Stability against breakup of charges (+2, +2, −1, −2, −1) of masses (10, 10, 3, 2, 1) in a plane

Five point charges move in a continuous plane, with H = Σ pᵢ²/2mᵢ + Σᵢ<ⱼ qᵢqⱼ/rᵢⱼ and ħ = 1. Particles 1 to 5 have charges +2, +2, −1, −2, −1 and masses 10, 10, 3, 2, 1. E is the bottom of the spectrum, at zero total momentum, with identical particles symmetric in space. Labels such as 13 name groups of particles. Is there a bound state, and by how much?

All bounds are rounded outwards (lower ones down, upper ones up), with T rounded up. Percentages come from the printed numbers and, except the first trial function's, are rounded down.

By the HVZ theorem the continuum starts at the lowest breakup into two fragments. A trial energy proves binding only against lower bounds on those. A fragment with no attraction counts as 0, and a pair with attraction −g/r and ν = 1/mᵢ + 1/mⱼ has −2g²/ν. Triples are bounded below by a verified local energy (Barta) or by their pairs, and quadruples by a splitting into triples. Upper bounds come from Gaussians or from their own breakups. Rounded outwards:
13, 23: g = 2, ν = 13/30, energy [−18.462, −18.461]
14, 24: g = 4, ν = 0.6, energy [−53.334, −53.333]
15, 25: g = 2, ν = 1.1, energy [−7.273, −7.272]
123: [−18.512, −18.461], not shown to be below its pair 13
124: [−63.344, −62.807], at least 17% below its pair 14
125: [−7.291, −7.272], not shown to be below its pair 15
134, 234: [−53.618, −53.406], at least 0.13% below its pair 14
135, 235: [−20.834, −20.758], at least 12% below its pair 13
145, 245: [−53.446, −53.333], not shown to be below its pair 14
1234: [−93.545, −82.218]
1235: [−28.409, −25.734]
1245: [−76.372, −70.451]
1345, 2345: [−53.760, −53.406]

The breakups, up to symmetry, are:
fragments | their charges | energy
1234 + 5 | +1, −1 | [−93.545, −82.218]
135 + 24 | 0, 0 | [−74.168, −74.091]
145 + 23 | −1, +1 | [−71.908, −71.794]
1245 + 3 | +1, −1 | [−76.372, −70.451]
124 + 35 | +2, −2 | [−63.344, −62.807]
134 + 25 | −1, +1 | [−60.891, −60.678]
1345 + 2 | −2, +2 | [−53.760, −53.406]
1235 + 4 | +2, −2 | [−28.409, −25.734]
123 + 45 | +3, −3 | [−18.512, −18.461]
125 + 34 | +3, −3 | [−7.291, −7.272]
345 + 12 | −4, +4 | 0
The lowest is 1234 + 5. If the lowest breakup has oppositely charged fragments, their 1/r tail binds them. So it's enough to get below the breakups whose fragments aren't oppositely charged, which lie at or above −74.168 (135 + 24). The fragments 1234 + 5 already do, so the system is bound whatever a trial function gives.

A first trial function is exp(−Σ aᵢⱼrᵢⱼ²), with a₁₃ = a₂₃ = 14, a₁₄ = a₂₄ = 31, a₁₅ = a₂₅ = 0.82 and the rest zero. Its kinetic energy is Σaν ≈ (2 × 14 × 13/30 + 2 × 31 × 0.6 + 2 × 0.82 × 1.1) ≈ 51.1. Each ⟨1/r⟩ is √(2π/Ω), where Ω is the pair's resistance in a network of conductances aᵢⱼ: Ω₁₂ = 0.04365, Ω₁₃ = Ω₂₃ = 0.04663, Ω₁₄ = Ω₂₄ = 0.02704, Ω₁₅ = Ω₂₅ = 0.6207, Ω₃₄ = 0.05184, Ω₃₅ = 0.6455, Ω₄₅ = 0.6259. The potential energy is 4 × 12.00 − 4 × 11.61 − 8 × 15.24 − 4 × 3.182 + 2 × 11.01 + 3.120 + 2 × 3.168 ≈ −101.6. The total, about −50.5, is 46% short of −93.545.

Sums of such Gaussians, symmetrized and with every aᵢⱼ locally optimized as a random search adds terms, under a growing cap on their widths, give in ball arithmetic the upper bounds U. Margins are relative, and rounded down.
Gaussians | U | margin below −93.545 | below −82.218 (no proof) | seconds
1 | −61.3 | −34.5% | −25.5% | 0.03
4 | −78.2 | −16.5% | −4.89% | 0.2
12 | −82.7 | −11.6% | 0.586% | 0.9
35 | −84.361 | −9.82% | 2.60% | 2.3
100 | −84.762 | −9.39% | 3.09% | 5.2
300 | −84.837 | −9.31% | 3.18% | 30

The system is bound, as argued above. But U doesn't get below −93.545, so no least binding energy is proved. A separate splitting of H into triples gives E ≥ −103.67, so the binding energy is at most 21.5.

In the last trial state (⟨1/r⟩ is rounded so as to raise the energy, and ⟨r⟩ is uncertified):
pairs | qᵢqⱼ | ⟨1/r⟩ | ⟨r⟩ | ⟨r⟩ of the pair alone
12 | +4 | 10.164 | 0.132 | –
13, 23 | −2 | 14.740 | 0.131 | 0.108
14, 24 | −4 | 20.737 | 0.100 | 0.0750
15, 25 | −2 | 4.8058 | 0.422 | 0.275
34 | +2 | 10.470 | 0.154 | –
35 | +1 | 4.1657 | 0.439 | –
45 | +2 | 4.3262 | 0.430 | –
Its potential energy is thus V ≤ −169.66, and its kinetic energy is found to be T ≤ 89.241/m₁ + 89.241/m₂ + 42.100/m₃ + 99.120/m₄ + 3.3966/m₅. For other masses the same state, best dilated, gives E ≤ −V²/(4T). That proves binding if it's below each breakup whose fragments don't have opposite charges, since a 1/r tail binds any that do. For a fragment of three or more, lighter particles keep the lower bound, and ones f times as heavy at worst multiply it by f. For example:
change | T | E ≤ | those breakups ≥ | verdict
m₁ × 0.8 | 87.070 | −82.64 | −74.17 (135 + 24) | bound
m₁ × 1.25 | 83.054 | −86.64 | −79.38 (135 + 24) | bound
m₃ × 0.8 | 88.347 | −81.45 | −74.17 (135 + 24) | bound
m₃ × 1.25 | 82.032 | −87.72 | −79.38 (135 + 24) | bound
m₄ × 0.8 | 97.229 | −74.01 | −64.98 (135 + 24) | bound
m₄ × 1.25 | 74.927 | −96.04 | −84.84 (135 + 24) | bound
m₅ × 0.8 | 85.688 | −83.98 | −74.17 (135 + 24) | bound
m₅ × 1.25 | 84.159 | −85.50 | −79.38 (135 + 24) | bound
m₁ and m₂ × 0.8 | 89.301 | −80.58 | −72.04 (135 + 24) | bound
m₁ and m₂ × 1.25 | 81.269 | −88.54 | −81.22 (135 + 24) | bound